H₄³⁺ as a trapezoid: a lower bound from the local energy, built term by term

An electron moves around these fixed nuclei, with positions (x, y, z) in bohr:
  1: charge 1 at (−0.52, 0.6, 0)
  2: charge 1 at (−0.52, −0.6, 0)
  3: charge 1 at (0.52, 1.2, 0)
  4: charge 1 at (0.52, −1.2, 0)
E is the ground-state energy. In atomic units, without the constant repulsion between the nuclei, H = −∇²/2 + V, where V is the sum over the nuclei of −(charge)/(distance from the nucleus). Write Δ for ∇².
A variational calculation with many Gaussians gives E ≈ −2.7131 (computed). The task is to prove a lower bound without a basis set.

Terms that are alike share a coefficient, and are written as sums:
  Σ is over all the nuclei
  Σ_A is over nuclei 1 and 2
  Σ_B is over nuclei 3 and 4
  Σ_K is over the pair (1, 2), 1.2 apart
  Σ_L is over the pairs (1, 3) and (2, 4), 1.2 apart
  Σ_M is over the pair (3, 4), 2.4 apart
Inside a sum, a is the electron's distance from the first nucleus and b from the second. So |∇a| = 1 and Δa = 2/a, and c = ∇a·∇b is the cosine of the angle between the directions to the two nuclei. Also r² = x² + y² + z².

The local energy of φ = exp(−S) is
  W = Hφ/φ = V + ΔS/2 − |∇S|²/2.
For any state ψ, integration by parts gives ⟨ψ|H − W|ψ⟩ = ∫|∇ψ − ψ∇φ/φ|²/2 ≥ 0, so E ≥ inf W (Barta's inequality). Here S must be finite inside the region. It may have cusps, but no kink across a surface, which would add a delta function to W. W is concave in the coefficients of S, so optimizing them is a convex problem with one constraint for each configuration, and only a few constraints are active. Adding a multiple of f to S changes W at the rate Δf/2 − ∇S·∇f. It can raise the best bound by at most its coefficient times the sum of these rates, weighted by the active constraints' Lagrange multipliers. Limits are for ε → 0⁺. Where W diverges, the constraint is that its leading coefficient is not negative, and the rates are those of that coefficient. The rates use the printed coefficients. Multipliers and optimized values are only computed. The multipliers add up to 1, apart from those where W diverges, and negligible ones are left out. “Proved” means that W ≥ the bound was verified for all configurations by interval arithmetic on boxes, with 1/r as a coordinate far away, and with each pole bounded through its coefficient. Proved bounds are rounded down, and the gaps and their percentages come from the bounds and E as printed.

Start with S = α Σ_A(a) + β Σ_B(a), a product of orbitals on all the nuclei. W's poles at the nuclei must not be negative, so α ≥ 1 and β ≥ 1. But far away all the ∇a are parallel, so |∇S|² tends to at least 16, and the best bound is only −8. S needs each cusp only near its own nucleus.

Each new term comes from a scan of simple ones, with additive constants sized from the variational calculation. Every candidate in turn is added, with all the coefficients roughly optimized, and one is picked by how close its bound comes to the computed E, with a penalty for a long formula. The other candidates shown are sampled afterwards, favouring those that gain, but leaving out any that beat it or nearly tie. Pairs of the candidates shown are tried too, though some may be skipped. A pair is kept only if it looks clearly better than those tried that include the term picked and have no tiny coefficient. The search also tries dropping a term that it added earlier, or changing any additive constant in it. These tries are reported only when they are adopted.

Round 1. About 160 candidates are tried for a term γf, including these:
  f = ln(1.5 Σ_A(exp(−1.2a)) + Σ_B(exp(−1.2a))).
  f = Σ_M(1/(a + b)), Δf = Σ_M(−2/(a(a + b)²) − 2/(b(a + b)²) + 4(1 + c)/(a + b)³).
  f = y²/√(0.3 + r²), Δf = −7y²/((0.3 + r²)√(0.3 + r²)) + 3r²y²/((0.3 + r²)²√(0.3 + r²)) + 2/√(0.3 + r²).
  f = (x³ − 3xy²)/(0.3 + r²)², Δf = −36x³/(0.3 + r²)³ + 108xy²/(0.3 + r²)³ + 24r²x³/(0.3 + r²)⁴ − 72r²xy²/(0.3 + r²)⁴.
With all the coefficients optimized again:
  f | best γ | bound
  ln(1.5 Σ_A(exp(−1.2a)) + Σ_B(exp(−1.2a))) | −1.1 | −2.80
  Σ_M(1/(a + b)) | −0.60 | −7.23
  y²/√(0.3 + r²) | no gain (meaning under about 1% of what is left to gain)
  (x³ − 3xy²)/(0.3 + r²)² | no gain
Keep ln(1.5 Σ_A(exp(−1.2a)) + Σ_B(exp(−1.2a))), so that S = α Σ_A(a) + β Σ_B(a) + γ ln(1.5 Σ_A(exp(−1.2a)) + Σ_B(exp(−1.2a))).
With γ = −1.15, β = 0.15 and α = 0.14, E ≥ −2.805 is proved, which leaves a gap of 0.092 to the computed E.
At the optimum, the active constraints are:
  (1) (−0.23, 1.26, 0), 0.72 from nucleus 1: multiplier 0.67
  (2) (−0.17, 0, 0.56), 0.89 from nuclei 1 and 2: multiplier 0.18
  (3) (−0.98, 0, 0), 0.76 from nuclei 1 and 2: multiplier 0.15

Round 2. About 150 candidates are tried for a term δf, including these:
  f = Σ_K(1/(1 + ab)), Δf = Σ_K(−2a/(b(1 + ab)²) − 2b/(a(1 + ab)²) − 2c/(1 + ab)² + 2a²/(1 + ab)³ + 2b²/(1 + ab)³ + 4abc/(1 + ab)³).
  f = Σ_L(1/(1 + ab)), Δf = Σ_L(−2a/(b(1 + ab)²) − 2b/(a(1 + ab)²) − 2c/(1 + ab)² + 2a²/(1 + ab)³ + 2b²/(1 + ab)³ + 4abc/(1 + ab)³).
  f = Σ_A(√(1 + a²)), Δf = Σ_A(3/√(1 + a²) − a²/((1 + a²)√(1 + a²))).
  f = Σ_L(1/(3 + ab)), Δf = Σ_L(−2a/(b(3 + ab)²) − 2b/(a(3 + ab)²) − 2c/(3 + ab)² + 2a²/(3 + ab)³ + 2b²/(3 + ab)³ + 4abc/(3 + ab)³).
  f = Σ_L(ln(3 + (a − b)²)), Δf = Σ_L(4(a − b)/(a(3 + (a − b)²)) − 4(a − b)/(b(3 + (a − b)²)) + 4(1 − c)/(3 + (a − b)²) + 8(a − b)²(c − 1)/(3 + (a − b)²)²).
With all the coefficients optimized again:
  f | rates at (1), (2), (3) | weighted sum | best δ | bound
  Σ_K(1/(1 + ab)) | 0.34, 0.071, −0.011 | 0.24 | 0.11 | −2.777
  Σ_L(1/(1 + ab)) | 0.13, 0.19, 0.41 | 0.18 | 0.15 | −2.781
  Σ_A(√(1 + a²)) | −0.16, 0.90, 1.2 | 0.23 | 0.18 | −2.767
  Σ_L(1/(3 + ab)) | 0.055, −0.043, −0.0067 | 0.028 | 0.37 | −2.794
  Σ_L(ln(3 + (a − b)²)) | 0.85, 0.39, −1.1 | 0.47 | 0.021 | −2.792
Keep Σ_A(√(1 + a²)), so that S = α Σ_A(a) + β Σ_B(a) + γ ln(1.5 Σ_A(exp(−1.2a)) + Σ_B(exp(−1.2a))) + δ Σ_A(√(1 + a²)).
With δ = 0.18, γ = −1.22, β = 0.137 and α = −0.008, E ≥ −2.768 is proved, which leaves a gap of 0.055.
At the optimum, the active constraints are:
  (1) (−0.19, 1.43, 0), 0.75 from nucleus 3: multiplier 0.58
  (2) (0.17, 0, 0.65), 1.1 from nuclei 1 and 2: multiplier 0.29
  (3) (−0.5, 0, 0), 0.60 from nuclei 1 and 2: multiplier 0.13
  (4) (ε − 0.52, 0.6, 0), on nucleus 1: εW → α − 0.828γ − 1 (to three digits), multiplier 0.18

Round 3. About 140 candidates are tried for a term ηf, including these:
  f = Σ_K((a − b)²/(a + b)²), Δf = Σ_K(4(a − b)/(a(a + b)²) − 4(a − b)/(b(a + b)²) + 4(1 − c)/(a + b)² − 4(a − b)²/(a(a + b)³) − 4(a − b)²/(b(a + b)³) + 12(1 + c)(a − b)²/(a + b)⁴).
  f = 1/Σ(a), for which, with m for the sum, ∇m = Σ((1)∇a), Δm = Σ(2/a) and Δf = 2|∇m|²/m³ − Δm/m².
  f = y²/(3 + r²)², Δf = 2/(3 + r²)² − 28y²/(3 + r²)³ + 24r²y²/(3 + r²)⁴.
  f = y²/√(3 + r²), Δf = −7y²/((3 + r²)√(3 + r²)) + 3r²y²/((3 + r²)²√(3 + r²)) + 2/√(3 + r²).
  f = z²/(1 + r²)², Δf = 2/(1 + r²)² − 28z²/(1 + r²)³ + 24r²z²/(1 + r²)⁴.
  f = ln(1.5 Σ_A(exp(−2a)) + Σ_B(exp(−2a))).
With all the coefficients optimized again:
  f | rates at (1), (2), (3), (4) | weighted sum | best η | bound
  Σ_K((a − b)²/(a + b)²) | 0.11, 0.23, 2.8, −3.3 | −0.10 | no gain
  1/Σ(a) | 0.079, 0.016, −0.21, −0.050 | 0.014 | no gain
  y²/(3 + r²)² | −0.13, 0.084, 0.095, 0 | −0.039 | −0.15 | −2.763
  y²/√(3 + r²) | −1.5, 0.54, 0.55, 0 | −0.64 | −0.022 | −2.759
  z²/(1 + r²)² | 0.11, −1.2, 0.64, 0 | −0.20 | no gain
  ln(1.5 Σ_A(exp(−2a)) + Σ_B(exp(−2a))) | 0.75, 1.0, −1.1, −1.7 | 0.28 | 0.12 | −2.753
Keep ln(1.5 Σ_A(exp(−2a)) + Σ_B(exp(−2a))), so that S = α Σ_A(a) + β Σ_B(a) + γ ln(1.5 Σ_A(exp(−1.2a)) + Σ_B(exp(−1.2a))) + δ Σ_A(√(1 + a²)) + η ln(1.5 Σ_A(exp(−2a)) + Σ_B(exp(−2a))).
With η = 0.1, δ = 0.15, γ = −1.43, β = 0.13 and α = −0.006, E ≥ −2.754 is proved, which leaves a gap of 0.041.
At the optimum, the active constraints are:
  (1) (−0.1, 0.3, 0.7), 0.87 from nucleus 1: multiplier 0.75
  (2) (0.3, 1.7, 0), 0.55 from nucleus 3: multiplier 0.2
  (3) (−0.63, 0.63, 0), 0.11 from nucleus 1: multiplier 0.05

Round 4. About 140 candidates are tried for a term ζf, including these:
  f = ln(Σ(1/(5 + a)⁴)), for which, with m for the sum, ∇m = Σ((−4/(5 + a)⁵)∇a), Δm = Σ(20/(5 + a)⁶ − 8/(a(5 + a)⁵)) and Δf = Δm/m − |∇m|²/m².
  f = Σ_L(b/(1 + a)), Δf = Σ_L(2/(b(1 + a)) − 2b/(a(1 + a)²) − 2c/(1 + a)² + 2b/(1 + a)³).
  f = Σ_B(ln(1 + a)), Δf = Σ_B(2/(a(1 + a)) − 1/(1 + a)²).
  f = Σ_L((a − b)²), Δf = Σ_L(12 − 4a/b − 4b/a − 4c).
One more from the sample is left out, because its weighted sum of rates is unreliable.
With all the coefficients optimized again:
  f | rates at (1), (2), (3) | weighted sum | best ζ | bound
  ln(Σ(1/(5 + a)⁴)) | 0.12, 0.34, −2.4 | 0.038 | 0.44 | −2.746
  Σ_L(b/(1 + a)) | 0.28, 0.0068, −7.7 | −0.17 | −0.025 | −2.750
  Σ_B(ln(1 + a)) | −0.0046, −0.48, −0.48 | −0.12 | −0.18 | −2.736
  Σ_L((a − b)²) | 2.0, −0.53, −18 | 0.49 | 0.0042 | −2.752
Keep Σ_B(ln(1 + a)), so that S = α Σ_A(a) + β Σ_B(a) + γ ln(1.5 Σ_A(exp(−1.2a)) + Σ_B(exp(−1.2a))) + δ Σ_A(√(1 + a²)) + η ln(1.5 Σ_A(exp(−2a)) + Σ_B(exp(−2a))) + ζ Σ_B(ln(1 + a)).
With ζ = −0.18, η = 0.13, δ = 0.18, γ = −1.554, β = 0.19 and α = −0.058, E ≥ −2.738 is proved, which leaves a gap of 0.025.
At the optimum, the active constraints are:
  (1) (0.2, 1.6, 0), 0.51 from nucleus 3: multiplier 0.396
  (2) (−0.16, 0.26, 0), 0.50 from nucleus 1: multiplier 0.37
  (3) (−0.6, 0.6, 1.1), 1.1 from nucleus 1: multiplier 0.14
  (4) (−1.5, 1.2, 0), 1.1 from nucleus 1: multiplier 0.09
  (5) (−0.7, 0.4, 0), 0.27 from nucleus 1: multiplier 0.004

Round 5. About 130 candidates are tried for a term κf, including these:
  f = x²/(3 + r²)², Δf = 2/(3 + r²)² − 28x²/(3 + r²)³ + 24r²x²/(3 + r²)⁴.
  f = y²/(0.3 + r²)², Δf = 2/(0.3 + r²)² − 28y²/(0.3 + r²)³ + 24r²y²/(0.3 + r²)⁴.
  f = y²/(3 + r²), Δf = 2/(3 + r²) − 14y²/(3 + r²)² + 8r²y²/(3 + r²)³.
  f = z²/√(0.3 + r²), Δf = −7z²/((0.3 + r²)√(0.3 + r²)) + 3r²z²/((0.3 + r²)²√(0.3 + r²)) + 2/√(0.3 + r²).
  f = Σ_K((a − b)²), Δf = Σ_K(12 − 4a/b − 4b/a − 4c).
  f = Σ_K((a − b)²/(a + b)²).
With all the coefficients optimized again:
  f | rates at (1), (2), (3), (4), (5) | weighted sum | best κ | bound
  x²/(3 + r²)² | 0.034, 0.11, 0.017, −0.029, −0.13 | 0.053 | 0.18 | −2.7291
  y²/(0.3 + r²)² | 0.26, −6.1, 0.27, 0.17, 0.70 | −2.1 | −0.00035 | −2.7355
  y²/(3 + r²) | −0.77, 0.29, 0.082, −0.16, 0.26 | −0.20 | −0.0068 | −2.7352
  z²/√(0.3 + r²) | 0.59, 1.6, −1.6, 0.50, 1.0 | 0.65 | 0.00069 | −2.7357
  Σ_K((a − b)²) | −1.3, 2.1, 0.54, −0.046, 0.41 | 0.34 | 0.0024 | −2.7356
  Σ_K((a − b)²/(a + b)²) | 0.068, 0.87, 0.16, 0.20, −1.3 | 0.38 | 0.0017 | −2.7356
Keep x²/(3 + r²)², so that S = α Σ_A(a) + β Σ_B(a) + γ ln(1.5 Σ_A(exp(−1.2a)) + Σ_B(exp(−1.2a))) + δ Σ_A(√(1 + a²)) + η ln(1.5 Σ_A(exp(−2a)) + Σ_B(exp(−2a))) + ζ Σ_B(ln(1 + a)) + κx²/(3 + r²)².
With κ = 0.18, ζ = −0.17, η = 0.16, δ = 0.2, γ = −1.637, β = 0.1665 and α = −0.076, E ≥ −2.7295 is proved, which leaves a gap of 0.016.
At the optimum, the active constraints are:
  (1) (−0.75, 0.64, 1.11), 1.1 from nucleus 1: multiplier 0.33
  (2) (0.25, 1.54, 0), 0.43 from nucleus 3: multiplier 0.22
  (3) (0.38, 0.06, 0), 1.0 from nucleus 1: multiplier 0.19
  (4) (−0.68, 0.38, 0), 0.27 from nucleus 1: multiplier 0.14
  (5) (0, 0.3, 0), 0.60 from nucleus 1: multiplier 0.12

Round 6. About 130 candidates are tried for a term νf, including these:
  f = Σ_L((a − b)⁴), Δf = Σ_L(8(a − b)³/a − 8(a − b)³/b + 24(1 − c)(a − b)²).
  f = Σ_M((a − b)⁴), Δf = Σ_M(8(a − b)³/a − 8(a − b)³/b + 24(1 − c)(a − b)²).
  f = Σ_K(ln(a² + b²)), Δf = Σ_K(12/(a² + b²) − 4a²/(a² + b²)² − 4b²/(a² + b²)² − 8abc/(a² + b²)²).
  f = 1/Σ(a).
One more from the sample is left out, because its weighted sum of rates is unreliable.
With all the coefficients optimized again:
  f | rates at (1), (2), (3), (4), (5) | weighted sum | best ν | bound
  Σ_L((a − b)⁴) | 1.9, 3.3, 0.22, −22, 3.7 | −1.2 | −0.00037 | −2.7288
  Σ_M((a − b)⁴) | 3.3, −100, 0.34, 3.4, 5.7 | −20 | −0.00029 | −2.7254
  Σ_K(ln(a² + b²)) | −1.5, −1.1, −0.0091, 4.2, 1.9 | 0.077 | no gain
  1/Σ(a) | 0.0987, 0.0813, −0.0842, −0.126, −0.207 | −0.0080 | no gain
Keep Σ_M((a − b)⁴), so that S = α Σ_A(a) + β Σ_B(a) + γ ln(1.5 Σ_A(exp(−1.2a)) + Σ_B(exp(−1.2a))) + δ Σ_A(√(1 + a²)) + η ln(1.5 Σ_A(exp(−2a)) + Σ_B(exp(−2a))) + ζ Σ_B(ln(1 + a)) + κx²/(3 + r²)² + ν Σ_M((a − b)⁴).
With ν = −0.0003, κ = 0.16, ζ = −0.16, η = 0.14, δ = 0.18, γ = −1.552, β = 0.171 and α = −0.04, E ≥ −2.726 is proved, which leaves a gap of 0.013.

In all, S = −0.04 Σ_A(a) + 0.171 Σ_B(a) − 1.552 ln(1.5 Σ_A(exp(−1.2a)) + Σ_B(exp(−1.2a))) + 0.18 Σ_A(√(1 + a²)) + 0.14 ln(1.5 Σ_A(exp(−2a)) + Σ_B(exp(−2a))) − 0.16 Σ_B(ln(1 + a)) + 0.16x²/(3 + r²)² − 0.0003 Σ_M((a − b)⁴)
gives E ≥ −2.726. The gap is 0.48% of the binding energy, −E.